Local energies for the Bose–Hubbard model on a graph of eight sites and 14 bonds

The bonds ⟨ij⟩ are 1–2, 1–3, 1–4, 2–4, 2–5, 2–6, 3–6, 3–7, 3–8, 4–5, 4–7, 5–8, 6–8, 7–8. N bosons have H = −Σ t(bᵢ†bⱼ + bⱼ†bᵢ) + Σ U nᵢ(nᵢ − 1)/2. Enclose the lowest eigenvalue E₀ for
  (a) N = 2; t = 1; U = −1
  (b) N = 2; t = 1 on 2–4, 3–8, 3 on 1–3, 2–6, 4–7, 5–8 and 2 elsewhere; U = 4 on sites 1, 5, 6, 7 and 20 elsewhere

Bounds are rounded outwards (lower ones down, upper ones up). Percentages come from the rounded numbers as printed.

(a) Use the symmetric wavefunction ψ of the N positions, labelled by the sites' occupations. A hop from a site with n bosons then carries a factor n. No off-diagonal element is positive, so by Perron–Frobenius some ground state is nonnegative and has every symmetry. Up to the site permutations (1 6 5 7)(2 8 4 3) and (1 5)(3 8), the amplitudes (with their weights) are ψ₁ on 20000000 (4), ψ₂ on 11000000 (16), ψ₃ on 10100000 (8), ψ₄ on 10001000 (4), ψ₅ on 10000100 (8), ψ₆ on 10000001 (8), ψ₇ on 02000000 (4), ψ₈ on 01100000 (8), ψ₉ on 01010000 (4). The weight w counts the configurations that share an amplitude, times N!/Π nᵢ!. H is symmetric for the squared norm Σ wψ², and ⟨H⟩ = Σ wψ(Hψ)/Σ wψ². On the amplitudes, H acts as
  (Hψ)₁ = −ψ₁ − 4ψ₂ − 2ψ₃
  (Hψ)₂ = −ψ₁ − ψ₂ − ψ₄ − ψ₅ − ψ₇ − ψ₈ − ψ₉
  (Hψ)₃ = −ψ₁ − 2ψ₅ − ψ₆ − ψ₇ − 2ψ₈
  (Hψ)₄ = −4ψ₂ − 2ψ₆
  (Hψ)₅ = −2ψ₂ − 2ψ₃ − 2ψ₆
  (Hψ)₆ = −ψ₃ − ψ₄ − 2ψ₅ − 2ψ₈ − ψ₉
  (Hψ)₇ = −4ψ₂ − 2ψ₃ − ψ₇ − 2ψ₉
  (Hψ)₈ = −2ψ₂ − 2ψ₃ − 2ψ₆ − 2ψ₈
  (Hψ)₉ = −4ψ₂ − 2ψ₆ − 2ψ₇
The row sums are −7, −7, −7, −6, −6, −7, −9, −8, −8, so E₀ ≥ −9 (Gershgorin).

For any positive ψ, the lowest level is a weighted average of the entry-by-entry ratios Hψ/ψ, as the overlap of ψ with that nonnegative ground state shows. So the least ratio is a lower bound (Barta), while ⟨H⟩ is an upper bound. ψ = (4, 4, 4, 4, 4, 4, 5, 5, 5) gives Hψ = (−28, −31, −31, −24, −24, −31, −39, −34, −34), with ratios −7, −7.75, −7.75, −6, −6, −7.75, −7.8, −6.8, −6.8. The least gives E₀ ≥ −39/5 = −7.8, and ⟨H⟩ = (−448 − 1984 − 992 − 384 − 768 − 992 − 780 − 1360 − 680)/(64 + 256 + 128 + 64 + 128 + 128 + 100 + 200 + 100) = −2097/292 ≤ −7.1815.

ψ = (15, 15, 15, 12, 12, 14, 20, 17, 18) gives Hψ = (−105, −109, −107, −88, −88, −103, −146, −122, −128), with ratios of about −7, −7.27, −7.13, −7.33, −7.33, −7.36, −7.3, −7.18, −7.11. The least gives E₀ ≥ −103/14 ≥ −7.3572, and ⟨H⟩ = (−6300 − 26160 − 12840 − 4224 − 8448 − 11536 − 11680 − 16592 − 9216)/(900 + 3600 + 1800 + 576 + 1152 + 1568 + 1600 + 2312 + 1296) ≤ −7.2275.

Hence −7.3572 ≤ E₀ ≤ −7.2275, a gap of 2.1% of the trial energy's depth below the best unsymmetrized configuration (at −1). Numerically (uncertified) E₀ ≈ −7.2289, so the lower bound has 99% of the slack.

(b) Now
  (Hψ)₁ = 4ψ₁ − 8ψ₂ − 6ψ₃
  (Hψ)₂ = −2ψ₁ − ψ₂ − 2ψ₄ − 3ψ₅ − 2ψ₇ − 3ψ₈ − 2ψ₉
  (Hψ)₃ = −3ψ₁ − 4ψ₅ − ψ₆ − 3ψ₇ − 4ψ₈
  (Hψ)₄ = −8ψ₂ − 6ψ₆
  (Hψ)₅ = −6ψ₂ − 4ψ₃ − 4ψ₆
  (Hψ)₆ = −ψ₃ − 3ψ₄ − 4ψ₅ − 4ψ₈ − 3ψ₉
  (Hψ)₇ = −8ψ₂ − 6ψ₃ + 20ψ₇ − 2ψ₉
  (Hψ)₈ = −6ψ₂ − 4ψ₃ − 4ψ₆ − 2ψ₈
  (Hψ)₉ = −8ψ₂ − 6ψ₆ − 2ψ₇
The row sums are −10, −15, −15, −14, −14, −15, 4, −16, −16, so E₀ ≥ −16.

ψ = (4, 5, 5, 5, 5, 6, 3, 6, 6) gives Hψ = (−54, −74, −71, −76, −74, −82, −22, −86, −82), with ratios of about −13.5, −14.8, −14.2, −15.2, −14.8, −13.67, −7.33, −14.33, −13.67. The least gives E₀ ≥ −76/5 = −15.2, and ⟨H⟩ = (−864 − 5920 − 2840 − 1520 − 2960 − 3936 − 264 − 4128 − 1968)/(64 + 400 + 200 + 100 + 200 + 288 + 36 + 288 + 144) = −610/43 ≤ −14.1860.

ψ = (13, 17, 16, 18, 17, 20, 8, 20, 19) gives Hψ = (−180, −244, −231, −256, −246, −275, −110, −286, −272), with ratios of about −13.85, −14.35, −14.44, −14.22, −14.47, −13.75, −13.75, −14.3, −14.32. The least gives E₀ ≥ −246/17 ≥ −14.4706, and ⟨H⟩ = (−9360 − 66368 − 29568 − 18432 − 33456 − 44000 − 3520 − 45760 − 20672)/(676 + 4624 + 2048 + 1296 + 2312 + 3200 + 256 + 3200 + 1444) ≤ −14.2283.

Hence −14.4706 ≤ E₀ ≤ −14.2283, a gap of 1.7% of the trial energy's depth below the best unsymmetrized configuration (at 0). Numerically E₀ ≈ −14.2321, so the lower bound has 98% of the slack.